Seven quantum particles joined as a network of 11 bonds: bounds from springs

Seven distinguishable particles of mass 1, except that number 1 has mass 4, move in the one-dimensional continuum at zero total momentum. They are bonded along 12, 13, 15, 16, 23, 34, 37, 45, 47, 56, 57, and H = Σpᵢ²/2mᵢ + Σ_bonds v(r), with ħ = 1. Bound the ground-state energy E for v = ln r and v = r^(3/2).

Bounds are rounded outwards (lower ones down, upper ones up), and the constants in their formulas in the safe direction; error margins can move even an exact value by one in its last digit. Percentages come from the printed numbers.

If the kinetic energy is at least Σap², with each p conjugate to its bond, then E is at least the sum of the lowest levels e(a) of ap² + v. The naive split divides each particle's 1/2m equally among its bonds. Any springs kr²/2 on the bonds give a split that wastes nothing: if their ground state has ⟨r²⟩ = (1/2)D on a bond, then a = kD²/2 and p = Σₗ⟨rₗ·r⟩pₗ/⟨r²⟩ (optimized Hall–Post). In the tables D, a and e are rounded down in turn, and sums count each bond of a row. For k = 1 the normal modes' z = ω² solve (z − 4)(z² − 6z + 7)(z³ − 9z² + 22z − 15) = 0, and are 1.17, 1.59, 2.34, 4, 4.41, 5.49, so Σω = ΣD ≈ 10.3.
bonds | naive a | D | a
12, 16 | 1/32 + 1/4 = 9/32 | 0.871272 | 0.379557
13, 15 | 1/32 + 1/8 = 5/32 | 0.729905 | 0.266380
23, 56 | 1/4 + 1/8 = 3/8 | 1.076182 | 0.579083
34, 37, 45, 57 | 1/8 + 1/6 = 7/24 | 0.989833 | 0.489884
47 | 1/6 + 1/6 = 1/3 | 0.999999 | 0.499999

For v = ln r, scaling gives e(a) ≥ −0.529838 + (ln a)/2. The best springs obey k ∝ 1/D, solved by iteration (0.06 s) and rounded.
bond | naive e | e at k = 1 | tuned k | D | a | e
12 (×2) | −1.1641 | −1.0143 | 0.8 | 0.9995 | 0.3996 | −0.9885
13 (×2) | −1.4580 | −1.1913 | 1 | 0.7984 | 0.3187 | −1.1016
23 (×2) | −1.0203 | −0.8030 | 0.62 | 1.2852 | 0.5120 | −0.8646
34 (×4) | −1.1460 | −0.8867 | 0.67 | 1.1891 | 0.4736 | −0.9036
47 | −1.0792 | −0.8765 | 0.65 | 1.2309 | 0.4924 | −0.8841
Summing over bonds gives E ≥ −12.9480 (naive), −10.4405 (k = 1) and −10.4079 (tuned k). Parabolas α + 6.28 kr²/2 that touch v lie above it, so envelope theory gives Σα + (1/2)Σω ≤ −13.8880 + 4.3885 × √6.28, and E ≤ −2.8904. A Gaussian with variances sD has ⟨H⟩ ≤ 1.0972/s + 5.5 ln s − 6.5112, so E ≤ −9.8771 at s = 0.199. Write it as exp(−ρ²/4s). Any function of this hyperradius ρ sees at most −0.73147∇² + 11 ln ρ − 15.398 in 6 dimensions, the operator that reproduces those terms, so E ≤ −10.0181.
Thus −10.4079 ≤ E ≤ −10.0181. Relative to ⟨T⟩ = 5.5, the three splits fall short by 53%, 7.7% and 7.1%, and the envelope misses by 130%. Tuning the springs closes 8% of the gap left at k = 1.

For v = r^(3/2), scaling gives e(a) ≥ 1.00118 a^(3/7). The best springs obey k ∝ 1/D^(1/4), solved by iteration (0.06 s) and rounded.
bond | naive e | e at k = 1 | tuned k | D | a | e
12 (×2) | 0.5813 | 0.66100 | 0.95 | 0.898592 | 0.383547 | 0.66397
13 (×2) | 0.4518 | 0.56793 | 1 | 0.744933 | 0.277462 | 0.57794
23 (×2) | 0.6575 | 0.79219 | 0.9 | 1.120339 | 0.564821 | 0.78376
34 (×4) | 0.5904 | 0.73738 | 0.92 | 1.028486 | 0.486580 | 0.73525
47 | 0.6252 | 0.74387 | 0.92 | 1.042572 | 0.499999 | 0.74387
Summing over bonds gives E ≥ 6.3680 (naive), 7.73563 (k = 1) and 7.73621 (tuned k). Parabolas α + 2.11 kr²/2 that touch v lie above it, so envelope theory gives Σα + (1/2)Σω ≤ 1.2124 + 4.9790 × √2.11, and E ≤ 8.4449. A Gaussian with variances sD has ⟨H⟩ ≤ 1.24473/s + 9.24062 s^(3/4), so E ≤ 7.7475 at s = 0.375. Functions of its hyperradius see at most −0.829820∇² + 2.48453 ρ^(3/2) in 6 dimensions, so E ≤ 7.7438.
Thus 7.73621 ≤ E ≤ 7.7438. Relative to the best upper bound, the three splits fall short by 18%, 0.11% and 0.098%, and the envelope misses by 9.1%. Tuning the springs closes 7% of the gap left at k = 1.